Closed-form bounds for a benzenoid C₃₃H₁₉ radical of eight rings in the Hubbard model

The molecule is C₃₃H₁₉, with the SMILES [CH]1C=CC=C2C=C3C(=C4C5=CC=CC=C5C=CC4=C4C3=CC3=CC=CC5=C3C4=CC=C5)C=C12. Its 33 carbons, numbered in that order, have one π orbital each, and the 40 bonds are 1–2–…–31, 32–33, 1–33, 5–33, 7–20, 8–32, 9–18, 10–15, 19–28, 22–27 and 26–31. The Hamiltonian is H = −t Σ hᵢⱼ + U Σ nᵢ↑nᵢ↓, where hᵢⱼ = Σσ (c†ᵢσ cⱼσ + h.c.) hops along a bond. Here t = 1 and U = 2.4, so energies are in units of t.

We bracket E₀, the lowest energy of this finite lattice model with 33 π electrons, from the bond graph and its spectrum. Working figures are rounded, while bounds come from interval arithmetic.

Bounds are rounded outwards (lower ones down, upper ones up), and working figures to the nearest. Gaps and percentages come from the printed bounds.

The graph is bipartite, with the 17 atoms 1, 3, 5, 7, 9, 11, 13, 15, 17, 19, 21, 23, 25, 27, 29, 31 and 32 on one sublattice and 16 on the other, so by Lieb's theorem the ground state has spin 1/2. Its adjacency matrix A has one zero eigenvalue, and the others are ±x, where y = x² solves y¹⁶ − 40y¹⁵ + 719y¹⁴ − … + 6362 = 0. So x = 2.6379, 2.3956, 2.2775, 2.0181, 1.7856, 1.6695, 1.6061, 1.3976, 1.2807, 1.1630, 1.1521, 1, 0.9167, 0.8601, 0.6408 and 0.4734. Dropping the repulsion gives E₀ ≥ −2Σx ≥ −46.550.

Langer and Mattis's bound splits H − 19.8 by spin, into two copies of Tσ + 0.6Σsᵢ(nᵢσ − ½), where Tσ is one spin's hopping and sᵢ = 2nᵢ,−σ − 1 = ±1 is conserved. With s the diagonal matrix of those signs, each is at least −½tr√(A² + 0.36 − 0.6(As + sA)). Changing sign on one sublattice reverses only the last term, so by concavity it can be dropped:
E₀ ≥ 19.8 − tr√(A² + 0.36) ≈ 19.8 − 2(2.7053 + 2.4696 + 2.3552 + 2.1054 + 1.8837 + 1.7740 + 1.7145 + 1.5209 + 1.4143 + 1.3087 + 1.2990 + 1.1662 + 1.0956 + 1.0487 + 0.8779 + 0.7643) − 0.6 = −31.8066, and the certified bound is E₀ ≥ −31.807.

Counting closed walks avoids the eigenvalues. From tr A² = 80, Jensen's inequality gives E₀ ≥ 19.8 − 33√(80/33 + 0.36) ≥ −35.264. The graph has 40 bonds, 61 two-bond paths, 95 three-bond paths, 14 three-armed stars and eight 6-cycles, so tr A⁴ = 2×40 + 4×61 = 324 and tr A⁶ = 2×40 + 12×61 + 6×95 + 12×14 + 12×8 = 1646. The Gauss rule with these moments of y = x² has nodes at the roots of 2146y² − 14199y + 13352, 1.13507 and 5.48142, with weights 23.21188 and 9.78812. It can only overestimate √(y + 0.36), whose fourth derivative is negative, so E₀ ≥ −32.239, which recovers 88% of the 3.457 that Jensen lost.

For upper bounds, let the two spins fill the negative levels of −A with opposite staggered potentials ±Δ. At Δ = 0.4, with ω = √(x² + Δ²), each eigenvalue ±x contributes −x²/ω to the hopping energy and Δ/ω to the total staggered moment.

x | eigenvalues | ω | x²/ω | Δ/ω
2.6379 | 2 | 2.668 | 2.608 | 0.150
2.3956 | 2 | 2.429 | 2.363 | 0.165
2.2775 | 2 | 2.312 | 2.244 | 0.173
2.0181 | 2 | 2.057 | 1.980 | 0.194
1.7856 | 2 | 1.830 | 1.742 | 0.219
1.6695 | 2 | 1.717 | 1.623 | 0.233
1.6061 | 2 | 1.655 | 1.559 | 0.242
1.3976 | 2 | 1.454 | 1.343 | 0.275
1.2807 | 2 | 1.342 | 1.222 | 0.298
1.1630 | 2 | 1.230 | 1.100 | 0.325
1.1521 | 2 | 1.220 | 1.088 | 0.328
1.0000 | 2 | 1.077 | 0.929 | 0.371
0.9167 | 2 | 1.000 | 0.840 | 0.400
0.8601 | 2 | 0.949 | 0.780 | 0.421
0.6408 | 2 | 0.755 | 0.544 | 0.530
0.4734 | 2 | 0.620 | 0.361 | 0.645
0.0000 | 1 | 0.400 | 0.000 | 1.000

The hopping energy is −44.652, and the moment per atom is m = 0.3315. Each atom's double occupancy is (1 − mᵢ²)/4, and uneven moments only lower the total, so this spin-density wave's repulsion is at most 19.8(1 − m²) ≈ 17.624, and E₀ ≤ −27.027. A self-consistent unrestricted determinant reaches −27.087, with |n↑ − n↓| = 0.46 (21), 0.43 (25), 0.42 (6, 23, 32), 0.41 (31), 0.40 (29), 0.37 (1), 0.36 (4, 16), 0.35 (17), 0.34 (14, 24), 0.33 (2, 3, 11, 19, 30), 0.30 (9, 12, 13), 0.28 (7, 20), 0.27 (8), 0.26 (18, 22, 28), 0.25 (26), 0.24 (5, 27, 33) and 0.23 (10, 15) on the atoms in brackets.

A product of singlets puts the six-electron ground state on the hexagons {1, 2, 3, 4, 5, 33}, {7, 8, 9, 18, 19, 20}, {10, 11, 12, 13, 14, 15} and {22, 23, 24, 25, 26, 27} (at most −4.9928 each) and the two-electron one on 16–17, 28–29 and 30–31 (1.2 − √5.44 = −1.1324 each), and leaves one electron on each of atoms 6, 21 and 32. The other 13 bonds average to zero, so E₀ ≤ −23.368.

With the unrestricted determinant, −31.807 ≤ E₀ ≤ −27.087, a gap of 17% of that state's binding energy from separate atoms. Redoing the closed-form constructions at other U gives:

U | E₀ ≥ | ≤ spin-density wave | ≤ product of singlets | gap to the best of these
0.5 | −42.762 | −42.427 | −34.397 | 0.79%
1 | −39.385 | −38.307 | −31.089 | 2.8%
2 | −33.723 | −30.129 | −25.345 | 12%
4 | −25.656 | −18.307 | −17.160 | 40%
8 | −16.720 | −9.758 | −9.608 | 71%
16 | −9.450 | −4.968 | −4.979 | 90%